Cutting a C₂₄H₁₆ hydrocarbon with five hexagons into fragments: lower bounds in the Hubbard model

The molecule is C₂₄H₁₆, with the SMILES C(C1=CC=CC=C1)=C1C=CC2=CC3=CC=CC=C3C3=CC=CC1=C23. Its 24 carbons, numbered in that order, have one π orbital each, and the 28 bonds are 1–2–…–7, 8–9–…–24, 1–8, 2–7, 8–23, 11–24, 13–18 and 19–24. The Hamiltonian is H = −t Σ hᵢⱼ + U Σ nᵢ↑nᵢ↓, where hᵢⱼ = Σσ (c†ᵢσ cⱼσ + h.c.) hops along a bond. Here t = 1 and U = 3, so energies are in units of t.

We bound E₀, the lowest energy of this finite lattice model with 24 π electrons, using interacting pieces of at most six atoms.

Bounds are rounded outwards (lower ones down, upper ones up), unless marked “about”. Gaps and percentages come from the printed numbers.

From above, the best determinant found, which breaks spin symmetry with |n↑ − n↓| up to 0.67, gives −16.311 and a matrix-product state of bond dimension 300 gives E₀ ≤ −18.891, with a hopping energy of −29.7. For a lower bound, put xᵢ = nᵢ − 1 and qᵢ = xᵢ²/2. Since Σxᵢ = 0, the on-site terms equal 3Σqᵢ. If H is cut into pieces, E₀ is at least the sum of their lowest eigenvalues, each taken over all electron numbers N and spins S (Anderson's bound).

Start with the bonds. Each term is shared equally among those of the 28 pieces that contain it. Like pieces share a row.

piece | how many | N, S | energy ≥
−h₁₂ + (3/2)q₁ + q₂ | 12 | 2, 0 | −1.4704
−h₃₄ + (3/2)(q₃ + q₄) | 10 | 2, 0 | −1.3861
−h₈,₂₃ + q₈ + q₂₃ | 6 | 2, 0 | −1.5616

So E₀ ≥ −12×1.4704 − 10×1.3861 − 6×1.5616 = −40.8754. The pieces' ground states disagree: ⟨q₈⟩ is 0.175 in {1, 8} but 0.189 in {8, 23} (the symmetry-averaged trial state has 0.158). Moving a little of a term to the piece where it contributes the higher energy raises the sum.

The next table tunes the shares, then adds a free-electron piece that spans the whole graph (its minimum is −Σ|one-electron levels|), and then lets overlapping pieces trade terms Sᵢ·Sⱼ, xᵢxⱼ and longer hops that cancel in the sum. A linking piece is a bond that those rings miss, with its neighbours if that makes at most six.

pieces | how many | atoms in each | equal | tuned | free piece | trades | gap/hopping energy | seconds
bonds | 28 | 2 | −40.88 | −40.83 | −29.17 | −29.17 | 35% | 5.6
stars (an atom and its neighbours) | 24 | 3–4 | −24.95 | −22.37 | −22.37 | −22.19 | 11% | 10
connected triples | 40 | 3 | −27.37 | −25.49 | −24.14 | −24.08 | 17% | 18
hexagons with linking pieces | 7 | 5–6 | −23.14 | −22.31 | −21.80 | −21.54 | 8.9% | 27
connected sets of four | 66 | 4 | −27.37 | −21.92 | −21.92 | −21.11 | 7.5% | 120
bonds with all their neighbours | 28 | 4–6 | −24.66 | −21.51 | −21.51 | −20.45 | 5.2% | 110

For the bonds with all their neighbours, the three steps remove 55%, 0% and 18% of the equal shares' gap. The connected sets of four end above the hexagons with linking pieces, although the latter have up to six atoms. Without the free piece, the tuned bonds do worse than simply dropping U, which gives about −33.35.

Here is a whole certificate on the hexagons with linking pieces, with the shares from the column “free piece” rounded. A piece's slack is its mean in the trial state less its bound.

piece | copies | N, S | energy ≥ | slack
−0.9h₁₂ − 0.1h₁₈ − 0.7(h₂₃ + h₂₇) + 1.5q₁ + 3.6q₂ + 0.2(q₃ + q₇) − 0.1q₈ | 1 | 4, 1 or 6, 1 | −1.760 | 0.247
−0.1h₁₂ − 0.9h₁₈ − 0.7h₈₉ − 0.8h₈,₂₃ + 1.5q₁ − 0.1q₂ + 3.3q₈ + 0.2q₉ + 0.5q₂₃ | 1 | 4, 1 or 6, 1 | −1.886 | 0.311
−0.3(h₂₃ + h₂₇) − (h₃₄ + h₄₅ + h₅₆ + h₆₇) − 0.5q₂ + 2.8(q₃ + q₇) + 3(q₄ + q₅ + q₆) | 1 | 6, 0 | −3.428 | 0.112
−0.3h₈₉ − h₉,₁₀ − 0.8h₁₀,₁₁ − 0.4h₁₁,₂₄ − 0.1h₂₃,₂₄ − 0.2q₈ + 2.8q₉ + 3q₁₀ + 1.8q₁₁ + 0.1q₂₃ + 1.2q₂₄ | 1 | 5, 1/2 or 7, 1/2 | −1.862 | 0.406
−0.7(h₁₁,₁₂ + h₁₂,₁₃) − 0.2(h₁₁,₂₄ + h₁₉,₂₄) − 0.3(h₁₃,₁₈ + h₁₈,₁₉) + 1.2(q₁₁ + q₁₈ + q₁₉) + 3q₁₂ + 1.4q₁₃ + 0.7q₂₄ | 1 | 6, 0 | −1.618 | 0.563
−0.7(h₁₃,₁₄ + h₁₇,₁₈) − 0.3h₁₃,₁₈ − (h₁₄,₁₅ + h₁₅,₁₆) − 0.9h₁₆,₁₇ + 1.6q₁₃ + 3(q₁₄ + q₁₅ + q₁₆ + q₁₇) + 1.8q₁₈ | 1 | 6, 0 | −3.217 | 0.320
−0.7h₁₉,₂₀ − 0.3h₁₉,₂₄ − (h₂₀,₂₁ + h₂₁,₂₂) − 0.8h₂₂,₂₃ − 0.4h₂₃,₂₄ + 1.8q₁₉ + 3(q₂₀ + q₂₁ + q₂₂) + 2.4q₂₃ + 1.1q₂₄ | 1 | 6, 0 | −2.884 | 0.384
−0.2(h₈,₂₃ + h₁₀,₁₁ + h₂₂,₂₃) − 0.3(h₁₁,₁₂ + h₁₂,₁₃ + h₁₃,₁₄ + h₁₇,₁₈ + h₁₉,₂₀) − 0.4(h₁₁,₂₄ + h₁₃,₁₈) − 0.1h₁₆,₁₇ − 0.7h₁₈,₁₉ − 0.5(h₁₉,₂₄ + h₂₃,₂₄) | 1 | free | −5.202 | 0.623

So E₀ ≥ −1.760 − 1.886 − 3.428 − 1.862 − 1.618 − 3.217 − 2.884 − 5.202 = −21.857. The slacks add up to 2.966, which is this certificate's gap, and 21% of that lies in the free piece. The best entry in the table of all the cuts gives −20.45 ≤ E₀ ≤ −18.891.